Ground-state bootstrap of a pair of quartic oscillators

On the whole of ℝ², with ħ = 1, H = ½(p_x² + p_y²) + V and
  V = (x⁴ + y⁴) + (x − y)² + 0.1(x + y).
Bound the ground energy E₀ on both sides.

Bounds, including derived ones, are rounded outwards (lower ones down, upper ones up). Widths and growth factors come from the printed numbers, and keep two significant digits.

Expanded, V = x⁴ + y⁴ + x² − 2xy + y² + 0.1x + 0.1y. The ground state is invariant under (x, y) → (y, x). The partial derivatives of V are
  V_x = 4x³ + 2x − 2y + 0.1
  V_y = 4y³ − 2x + 2y + 0.1
Stationarity, ⟨[H, O]⟩ = 0, gives
  O = xp_x: ⟨p_x²⟩ = 4⟨x⁴⟩ + 2⟨x²⟩ − 2⟨xy⟩ + 0.1⟨x⟩
  O = p_x: 4⟨x³⟩ + 2⟨x⟩ − 2⟨y⟩ + 0.1 = 0
So E₀ = ⟨ε⟩, with ε = 3x⁴ + 3y⁴ + 2x² − 4xy + 2y² + 0.15x + 0.15y.

Every state has ⟨O†O⟩ ≥ 0, and the ground state also has ⟨O†[H, O]⟩ ≥ 0, as O cannot lower its energy. For O = ∂_x + W, with a polynomial W, these are ⟨P⟩ ≥ 0 and ⟨N⟩ ≥ 0, where
  P = xV_x + W² − W_x, N = ½V_xx − 2WV_x + 0.5|∇W|², and likewise in the other variables.

From below:
  O = ∂_x + 0.1 + 1.7x − 0.6y − 0.1x²: P₁ = 4.01x⁴ − 0.34x³ + 0.12x²y + 4.87x² − 4.04xy + 0.36y² + 0.64x − 0.12y − 1.69
  O = ∂_y + 0.1 − 0.6x + 1.7y − 0.1y²: P₂ = 4.01y⁴ + 0.12xy² − 0.34y³ + 0.36x² − 4.04xy + 4.87y² − 0.12x + 0.64y − 1.69
  ε − 0.5P₁ − 0.5P₂ = 0.995x⁴ + 0.995y⁴ + 0.17x³ − 0.06x²y − 0.06xy² + 0.17y³ − 0.615x² + 0.04xy − 0.615y² − 0.11x − 0.11y + 1.69
This equals 1.42 + vᵀGv, where the positive pivots of G's Gaussian elimination show that it is a sum of squares:
  v = (y², x², y, x, 1), G = [0.995, 0, 0.085, −0.03, −0.33; 0, 0.995, −0.03, 0.085, −0.33; 0.085, −0.03, 0.045, 0.02, −0.055; −0.03, 0.085, 0.02, 0.045, −0.055; −0.33, −0.33, −0.055, −0.055, 0.27], pivots ≈ 1.0, 1.0, 0.037, 0.020, 0.0075
Hence E₀ ≥ 1.42.

From above:
  O = ∂_x + 2.8x: N₃ = −22.4x⁴ − 5.2x² + 11.2xy − 0.56x + 4.92
  O = ∂_y + 2.8y: N₄ = −22.4y⁴ + 11.2xy − 5.2y² − 0.56y + 4.92
  −ε − 0.18N₃ − 0.18N₄ + 0.02V_x + 0.02V_y = 1.032x⁴ + 1.032y⁴ + 0.08x³ + 0.08y³ − 1.064x² − 0.032xy − 1.064y² − 0.0492x − 0.0492y − 1.7672
This equals −2.37 + vᵀGv:
  v = (y², x², y, x, 1), G = [1.032, 0, 0.04, 0, −0.545; 0, 1.032, 0, 0.04, −0.545; 0.04, 0, 0.026, −0.016, −0.0246; 0, 0.04, −0.016, 0.026, −0.0246; −0.545, −0.545, −0.0246, −0.0246, 0.6028], pivots ≈ 1.0, 1.0, 0.024, 0.014, 0.024
Hence E₀ ≤ 2.37.

Give weight 1 to x and y and weight 2 to each momentum. Both conditions, for all O up to a total weight, and stationarity, for products of two such O, form a semidefinite program in the moments. Its least and greatest ⟨H⟩ bound E₀, and its duals are checked exactly. The width between the bounds is relative to the zero-point energy, E₀ − min V ≈ 1.84.

constraints | free moments | lower | upper | width | seconds
⟨V⟩ with position moments only | 8 | −0.0439 | none | — | 0.02
weight 2, without ⟨O†[H, O]⟩ ≥ 0 | 7 | 1.50 | none | — | 0.02
weight 2 (8 operators) | 10 | 1.50 | 2.29 | 0.43 | 0.03
weight 3 (16 operators) | 20 | 1.7934 | 1.820 | 0.014 | 0.07
weight 4 (30 operators) | 30 | 1.7953915 | 1.79565 | 1.4×10⁻⁴ | 0.2
weight 5 (50 operators) | 48 | 1.79539959 | 1.79539989 | 1.6×10⁻⁷ | 0.8

Trial states give E₀ ≤ 1.849 (Hartree product) and E₀ ≤ 1.79539961 (44 oscillator states a variable). The bootstrap's upper bound passes the first at weight 3.

With constraints left out at weight 4, each bound's distance from the opposite end of the best interval, [1.79539959, 1.79539961], grows by the factor in brackets:

restriction | lower | upper
momenta appear in no product | 1.7896 (×720) | 2.15 (×1400)
no product of two momenta | 1.795332 (×8.3) | 1.79573 (×1.3)
no O above weight 2 mixes variables | 1.79524 (×20) | 1.7965 (×4.4)
⟨O†[H, O]⟩ ≥ 0 only to weight 3, stationarity kept | 1.7935 (×230) | 1.820 (×98)
⟨O†O⟩ only to weight 3 | 1.7940 (×170) | 1.8017 (×25)

The same constraints bound other means. The further columns are uncertified.

mean of | certified at weight 4 | a loose optimum at weight 2, without ⟨O†[H, O]⟩ ≥ 0 | Hartree product state
x | [−0.03732, −0.03708] | −0.026 | −0.039
x² | [0.24951, 0.24977] | 0.33 | 0.23
xy | [0.05676, 0.05698] | 0.11 | 0.0015
x⁴ | [0.17255, 0.17267] | 0.11 | 0.15
p_x² | [1.07211, 1.07235] | 0.86 | 1.08

The covariance of x and y is in [0.05536, 0.05561], so they are correlated. O = x − y + 0.01x² − 0.01y² − 0.07x³ − 0.03x²y + 0.03xy² + 0.07y³ has zero mean, ⟨O[H, O]⟩ ≤ 0.9102 and ⟨O²⟩ ≥ 0.3523, so E₁ − E₀ ≤ 2.584 (diagonalization gives 1.636). The harmonic approximation min V + ½Σω, with min V ≈ −0.044 and ω ≈ 1.01, 2.24, gives 1.581, which is provably too low.